The ³P terms of g¹² with a reversed quadrupole force: a test of Hund's first rule by pair counting

Twelve electrons occupy the 18 states of one l = 4 shell, without spin–orbit coupling. With n_λ the number of pairs of orbital angular momentum λ,
H = 79 n₀ − 100 n₁ − 46 n₂ − 53 n₃ + 23 n₄ + 31 n₅ + 72 n₆ − 2 n₇ − 38 n₈,
scaled and rounded from Coulomb repulsion on a sphere's surface, with the monopole part dropped and the quadrupole part reversed. Bound E, the lowest of the 13 ³P terms, and compare it with the term that Hund's rules pick.

Bounds are rounded outwards (lower ones down, upper ones up), the certificate's collected terms down, and the distance to Hund's term down. Gaps and percentages come from the printed numbers.

Hund's term ⁷M occurs once and contains the determinant with m = 4, …, −4 up and m = 4, 3, 2 down. That has n₀ = 1/3, n₁ = 4, n₂ = 5/3, n₃ = 28/3, n₄ = 3, n₅ = 599/39, n₆ = 13/3, n₇ = 290/13 and n₈ = 17/3, so E(⁷M) ≈ −347.82.

Minimizing ⟨H⟩ over mean n_λ ≥ 0, under conditions that every state obeys, bounds E from below. Of the 66 pairs, spin 1 makes Y = n₁ + n₃ + n₅ + n₇ = S(S + 1)/2 + 3·12·10/8 = 46 triplets. L = 1 fixes X = 2 n₁ + 6 n₂ + 12 n₃ + 20 n₄ + 30 n₅ + 42 n₆ + 56 n₇ + 72 n₈ at 2 + 12·10·20 = 2402. So E ≥ −3781.2, at n₁ = 269/9, n₇ = 145/9 and n₈ = 20. The squares of the charge and spin multipoles of rank k ≤ 8 can't be negative: G_k = 12 + 2 Σ R_k n_λ ≥ 0 and G′_k = 36 + 2 (Σ_(λ odd) − 3 Σ_(λ even)) R_k n_λ ≥ 0, with the 6j symbol R_k = 9(−1)^λ{4 4 λ; 4 4 k}. The six holes form pairs too. In a channel of w = 2λ + 1 (singlet) or 3(2λ + 1) (triplet) states, reordering the operators counts h_λ = n_λ + w(1 − 2·12/18) ≥ 0 of them, so n₀ ≥ 1/3, n₁ ≥ 3, n₂ ≥ 5/3, n₃ ≥ 7, n₄ ≥ 3, n₅ ≥ 11, n₆ ≥ 13/3, n₇ ≥ 15 and n₈ ≥ 17/3. With v particles unpaired (the seniority), the quasi-spin Casimir gives n₀ = (12 − v)(8 − v)/36. The levels divide into 1 with v = 2, 3 with v = 4 and 9 with v = 6, so n₀ ≤ 5/3.

Each step imposes the violated condition that raises the bound most. Only the closest runners-up are named, and bounds come from the unrounded minima.
1. G₈ = 12 + (24310 n₀ − 19448 n₁ + 12376 n₂ − 6188 n₃ + 2380 n₄ − 680 n₅ + 136 n₆ − 17 n₇ + n₈)/12155 is −35.8 there. Imposing G₈ ≥ 0 gives E ≥ −2465.5, at n₂ ≈ 3.76, n₃ ≈ 31.05, n₇ ≈ 14.95 and n₈ ≈ 16.24. In its place, n₅ ≥ 11 would give −2899.1, G′₁ (which was −104) would give −2901.3 and G′₃ (which was −53) would give −2946.7.
2. Imposing n₅ ≥ 11 gives E ≥ −1874.9, at n₂ ≈ 2.24, n₃ ≈ 26.82, n₅ = 11, n₇ ≈ 8.18 and n₈ ≈ 17.76. In its place, n₆ ≥ 13/3 would give −1897.7, G′₂ (which was −21) would give −2002.6 and n₄ ≥ 3 would give −2193.5.
3. G′₂ = 36 − (4620 n₀ − 1309 n₁ + 2649 n₂ − 334 n₃ − 690 n₄ + 665 n₅ − 2373 n₆ + 392 n₇ + 2352 n₈)/770 is −28.0 there. Imposing G′₂ ≥ 0 gives E ≥ −1248.7, at n₂ ≈ 1.28, n₃ ≈ 25.00, n₅ = 11, n₆ ≈ 4.78, n₇ ≈ 10.00 and n₈ ≈ 13.94. In its place, n₆ ≥ 13/3 would give −1307.1.
4. Imposing n₀ ≥ 1/3 gives E ≥ −1206.1, at n₀ = 1/3, n₂ ≈ 0.731, n₃ ≈ 25.22, n₅ = 11, n₆ ≈ 4.87, n₇ ≈ 9.78 and n₈ ≈ 14.06. In its place, n₄ ≥ 3 would give −1221.2.
5. Imposing n₄ ≥ 3 gives E ≥ −1178.3, at n₀ = 1/3, n₁ ≈ 0.428, n₃ ≈ 23.52, n₄ = 3, n₅ = 11, n₆ ≈ 3.00, n₇ ≈ 11.05 and n₈ ≈ 13.67. In its place, G′₁ (which was −60) would give −1200.4.
6. Imposing n₆ ≥ 13/3 gives E ≥ −1002.8, at n₀ = 1/3, n₁ ≈ 0.915, n₃ ≈ 22.01, n₄ = 3, n₅ = 11, n₆ = 13/3, n₇ ≈ 12.07 and n₈ = 37/3. In its place, G′₁ (which was −50) would give −1173.6.
7. G′₁ = 36 + (60 n₀ − 19 n₁ + 51 n₂ − 14 n₃ + 30 n₄ − 5 n₅ − 3 n₆ + 8 n₇ − 48 n₈)/10 is −41.9 there. Imposing G′₁ ≥ 0 gives E ≥ −990.4, at n₀ = 1/3, n₁ ≈ 6.71, n₂ ≈ 3.17, n₃ ≈ 10.14, n₄ = 3, n₅ = 11, n₆ = 13/3, n₇ ≈ 18.15 and n₈ = 403/44. In its place, G₇ (which was −12) would give −994.8.
Now all 25 hold. For a certificate, subtract the conditions with rounded multipliers, collect terms, and give all 66 pairs the lowest coefficient:
H ≥ H − 36.297 G₈ − 54.227 h₅ − 93.449 h₀ − 89.314 h₄ − 130.03 h₆ − 0.29573 G′₁ − 46.005 (Y − 46) − 0.72549 (X − 2402)
≥ 4871.698 − 88.818 n₀ − 88.819 n₁ − 88.819 n₂ − 88.819 n₃ − 88.819 n₄ − 88.819 n₅ − 88.818 n₆ − 88.819 n₇ − 88.819 n₈
≥ 4871.698 − 66·88.819 ≥ −990.4.

The best ³P vector in 325 determinants, with n_λ ≈ 0.45, 5.63, 3.07, 10.19, 3.47, 12.11, 4.37, 18.07, 8.63, gives E ≤ −802.7. Its excess of 187.7 over −990.4 comes from the certificate's terms (multiplier times value in the unrounded state), led by 36.297·1.86 for G₈ (36%), 54.227·1.11 for h₅ (32%), 89.314·0.474 for h₄ (23%), 93.449·0.115 for h₀ (6%) and 130.03·0.0393 for h₆ (3%). The linear program (4 ms) leaves a gap of 41% of 454.8, that vector's distance to ⁷M. For O cubic in the fermion operators, O†O + OO† ≥ 0 has no three-body part. These T1 and T2 conditions (0.1 s) raise the bound to −883.0 (gap 18%).
So −535.2 ≤ E − E(⁷M) ≤ −454.8, with the lower bound from the run with T1 and T2, whose own certificate isn't printed. The trial state proves that ⁷M isn't the ground term.

Lower and upper bounds on the lowest term of each of these types, measured from ⁷M:
term | how many | linear program | + T1, T2 | at most
³S | 1 | −644.0 | −526.6 | 55.1
³P | 13 | −642.6 | −535.2 | −454.8
³D | 13 | −639.7 | −534.0 | −269.1
³F | 23 | −634.6 | −529.3 | −410.9
³G | 21 | −624.6 | −521.6 | −252.2
³H | 28 | −612.1 | −510.9 | −350.5
³I | 23 | −597.1 | −489.9 | −268.7
³K | 26 | −579.6 | −463.0 | −284.6
³L | 20 | −559.6 | −432.2 | −223.7